Do 5dδ and 6hσ cross in LiH³⁺?

An electron in ℝ³ has H = −½Δ − 3/r_A − 1/r_B in atomic units, with A and B fixed R apart. In ξ = (r_A+r_B)/R and η = (r_B−r_A)/R, the level 5dδ has axial angular momentum m = 2, 2 nodes in ξ and no node in η, and 6hσ has m = 0, no node in ξ and 5 nodes in η (the names are those of the united atom). Are their energies E(R) ever equal?

Bounds are rounded outwards (lower ones down, upper ones up). The column "apart by at least" and the percentage come from the printed bounds.

5dδ starts from charge 4's 5d as −8/25 + 0.007314R². At large R, 5dδ becomes A's n = 5 parabolic state with n₁ = 2, n₂ = 0, at −9/50. There it is about −9/50 − 1/R + 5/R².
6hσ starts from charge 4's 6h as −2/9 − 0.0003453R². The levels 1sσ, 2pσ, … differ only in η nodes and never cross. At large R the first 5 go to A's n = 1 to 4 and B's n = 1, so 6hσ ends at −9/50 on A, with n = 5 and parabolic numbers n₁ = 0, n₂ = 4. There it is about −9/50 − 1/R − 10/R².
These series put 5dδ lower at small R and 6hσ lower at large R.

With E = −2p²/R², 2r_Ar_B(H−E) is the sum of X = −∂(ξ²−1)∂ + m²/(ξ²−1) + p²(ξ²−1) − 4Rξ on ξ > 1 and Y = −∂(1−η²)∂ + m²/(1−η²) + p²(1−η²) − 2Rη on |η| < 1. 5dδ pairs X's third eigenvalue α with Y's lowest β, and 6hσ the lowest with the sixth. As α + β grows with p and vanishes at the level, a level is above a trial energy exactly when its α + β > 0 there. On Laguerre and Legendre series, X and Y are diagonal plus a sum of squares. Dropping the squares beyond a cut gives exact floors under α and β, and zeroing the coefficients beyond it gives ceilings.
At R = 6 and p = 2.1, 5dδ has α ≤ −8.8 and β ≤ 6.3, so α + β ≤ −2.5; 6hσ has α ≥ −32.0 and β ≥ 32.7, so α + β ≥ 0.7. So 5dδ < −2(2.1/6)² < 6hσ.
At R = 10 and p = 3.6, 5dδ has α ≥ −4 and β ≥ 7, so α + β ≥ 3; 6hσ has α ≤ −40.1 and β ≤ 38.2, so α + β ≤ −1.9. So 6hσ < −2(3.6/10)² < 5dδ.
Hence they cross between 6 and 10. At 10, cuts at N Laguerre and L Legendre terms give:
N | L | 6hσ | 5dδ | apart by at least | time
4 | 7 | [−0.377, −0.259] | [−0.244, −0.243] | 0.015 | 10 ms
4 | 9 | [−0.297, −0.285] | [−0.244, −0.243] | 0.041 | 10 ms
4 | 11 | [−0.2870, −0.2867] | [−0.2434, −0.2430] | 0.0433 | 10 ms

Bisecting [6, 10], with cuts that enclose each level to 1/30 of their difference before rounding:
R | 5dδ | 6hσ | lower | N, L (each the larger of the two levels')
8 | [−0.2523, −0.2521] | [−0.2556, −0.2555] | 6hσ | 5, 11
7 | [−0.258, −0.257] | [−0.245, −0.244] | 5dδ | 5, 10
7.5 | [−0.2549, −0.2547] | [−0.2499, −0.2497] | 5dδ | 5, 10
7.8 | [−0.253189, −0.253187] | [−0.253111, −0.253109] | 5dδ | 5, 12
7.9 | [−0.2527, −0.2526] | [−0.2544, −0.2543] | 6hσ | 5, 11
7.85 | [−0.25293, −0.25292] | [−0.25372, −0.25370] | 6hσ | 5, 11
7.82 | [−0.25309, −0.25308] | [−0.25336, −0.25334] | 6hσ | 5, 11
A crossing lies in [7.8, 7.82], a range of 0.26%. The product RE falls as R grows, by the virial theorem, so the energy there is between 7.82×(−0.25309)/7.8 ≥ −0.2538 and 7.8×(−0.25318)/7.82 ≤ −0.2525, using long cuts for 5dδ's floor at 7.82 and its ceiling at 7.8.

There, uncertified, 5dδ has kinetic energy 0.212, ⟨ξ⟩ = 2.18 and ⟨η⟩ = 0.56 in its eigenfunctions of X and Y, and 6hσ has 0.346, 1.79 and −0.13, so the slopes differ by 0.134/7.80 ≈ 0.017.

Since RE falls, on a stretch [x, y] the difference 5dδ − 6hσ is at least (y × 5dδ's floor at y − x × 6hσ's ceiling at x)/y:
on [14, 20], (14×0.327 − 20×0.219)/20 ≥ 0.00990;
on [11.1, 14], (11.1×0.304 − 14×0.231)/14 ≥ 0.0100;
on [10, 11.1], (10×0.286 − 11.1×0.24)/11.1 ≥ 0.0176.
That excludes a crossing from 10 to 20.